Exactly solvable pieces for the mixed-spin (1/2, 5/2) Heisenberg model on a 4/9-depleted body-centred cubic lattice, J = (1, 1/2, 2/3, −2/3)

Spins 1/2 (A and B sites) and 5/2 (C sites) sit on an infinite body-centred cubic lattice with 4/9 of its sites removed. Its 3D cell has five sites (A1, A2, B1, B2, C), and B1(−1,0,0) is B1 shifted by (−1,0,0) cells. Each cell's nine bonds form four symmetry classes:
class 1, J₁ = 1: A1–B1, A1–B1(−1,0,0), A2–B2, A2–B2(1,0,0) (making chains)
class 2, J₂ = 1/2: A1–B2, A2–B1 (making dimers)
class 3, J₃ = 2/3: A1–A2(0,0,1) (making dimers)
class 4, J₄ = −2/3: A1–C(0,−1,1), A2–C (making three-site paths)
H = Σ J Sᵢ·Sⱼ counts each bond once, with ħ = 1. Bound the ground-state energy per site, e.

Decimal bounds are rounded outwards (lower ones down, upper ones up). Gaps and percentages come from the printed numbers.

Let cₖ be the mean of ⟨S·S⟩ over class k. The classes have 4/5, 2/5, 1/5 and 2/5 bonds per site, so e = (4/5)c₁ + (1/5)c₂ + (2/15)c₃ − (4/15)c₄. An operator inequality on a small piece, averaged over its symmetry copies, constrains c₁, c₂, c₃ and c₄ in any state. Minimizing e under such constraints gives a lower bound. A piece's sites are numbered as listed, and a sum of spins shares its letter with its quantum number.

Single bonds allow −3/4 ≤ c₁, c₂, c₃ ≤ 1/4 for spins 1/2 and 1/2 and −7/4 ≤ c₄ ≤ 5/4 for spins 1/2 and 5/2, so e ≥ −71/60, with the optimum c = (−3/4, −3/4, −3/4, 5/4).

Stars.
(a) On the two-arm star {A1, B1, B1(−1,0,0)}, K = S₂+S₃ and T = S₁+K give S₁·K = (1/2)T(T+1) − (1/2)K(K+1) − 3/8, with minimum −1 at (K, T) = (1, 1/2) (next 0 at (0, 1/2), then 1/2 at (1, 3/2)). Its two bonds of class 1 give 2c₁ ≥ −1, which the last optimum's −3/2 violates.
(b) On the three-arm star {A1, B1, B2, B1(−1,0,0)}, K = S₂+S₃+S₄ and T = S₁+K give S₁·K = (1/2)T(T+1) − (1/2)K(K+1) − 3/8, with minimum −5/4 at (K, T) = (3/2, 1) (next −3/4 at (1/2, 0), then 1/4 at (1/2, 1)). Its bonds 1–2, 1–4 (class 1) and 1–3 (class 2) give 2c₁ + c₂ ≥ −5/4, which the last optimum's −9/4 violates.
(c) The three-arm star {A1, B1, A2(0,0,1), B1(−1,0,0)} has the levels of (b). Its bonds 1–2, 1–4 (class 1) and 1–3 (class 3) give 2c₁ + c₃ ≥ −5/4, which the last optimum's −9/4 violates.
By c₄ ≤ 5/4, (a), (b) and (c), e = (4/15)(−c₄) + (1/15)(2c₁) + (1/5)(2c₁ + c₂) + (2/15)(2c₁ + c₃) ≥ −1/3 − 1/15 − 1/4 − 1/6 = −49/60, now at c = (−1/2, −1/4, −1/4, 5/4).

Complete multipartite pieces.
(d) On the square {A1, A2, B1, B2} (opposite corners first), K = S₁+S₂, L = S₃+S₄ and T = K+L give K·L = (1/2)T(T+1) − (1/2)L(L+1) − (1/2)K(K+1), with minimum −2 at (K, L, T) = (1, 1, 0) (next −1 at (1, 1, 1)). Its bonds 1–3, 2–4 (class 1) and 1–4, 2–3 (class 2) give 2c₁ + 2c₂ ≥ −2, which the last optimum's −3/2 satisfies.
They gain nothing, as c = (−1/2, −1/4, −1/4, 5/4) still satisfies the one inequality kept for these pieces.

Trial states give upper bounds.
Put B1 and B2 down and A1, A2 and C up, reversing with each step along the second or third axis. Then 4 of 4, 2 of 2, 1 of 1 and 0 of 2 bonds are antiparallel, so c = (−1/4, −1/4, −1/4, 5/4) and e ≤ −37/60 < −0.6166.
On each antiparallel bond, with i up and j down, now apply exp(−2iθ SˣᵢSʸⱼ), and write s = sin θ, u = cos θ. These gates commute, and a partner of spin S shortens a site's mean spin by u^(2S). Summing 2S over a site's partners gives m = 4 (A1, A2), 3 (B1, B2) and 0 (C). With g = uᵐ⁻¹, a gated bond's ⟨S·S⟩ is multiplied by gᵢgⱼ + s(gᵢ + gⱼ), and any other's by u^(2S) for each partner that its ends don't share:
  c₁ = −(1/4)u⁵ − (1/4)su² − (1/4)su³
  c₂ = −(1/4)u⁵ − (1/4)su² − (1/4)su³
  c₃ = −(1/4)u⁶ − (1/2)su³
  c₄ = (5/4)u⁴
At s = 0.19, c ≈ (−0.3188, −0.3188, −0.3138, 1.1614) and e ≤ −0.6703.

Each row keeps the pieces above it, except in the last column. Gaps run from the exact fractions above to the −0.6703 of the gated state, relative to its magnitude.
pieces added | inequalities kept for these pieces (the strongest for each left side) | e ≥ | gap | e ≥ from these and single bonds
single bonds | 8 | −1.1834 | 77% | −1.1834
stars | 20 | −0.8167 | 22% | −0.8167
complete multipartite pieces | 1 | −0.8167 | 22% | −1.0834
The last column also rests on:
  for complete multipartite pieces, e = (3/5)c₁ + (2/15)c₃ + (4/15)(−c₄) + (1/10)(2c₁ + 2c₂) ≥ −9/20 − 1/10 − 1/3 − 1/5 = −13/12
Of the inequalities kept in all rows together, 17 aren't printed above, as no bound in the table needs them.

So −0.8167 ≤ e ≤ −0.6703. The gated state leaves slack 0.0886 in c₄ ≤ 5/4, 0.3624 in (a), 0.2936 in (b) and 0.2986 in (c). Multiplied by 4/15, 1/15, 1/5 and 2/15, that is 16%, 17%, 40% and 27% of the gap of 0.1464. With e ≤ −0.6703, the inequalities above force −0.500 ≤ c₁ ≤ −0.108; c₄ ≥ 0.701.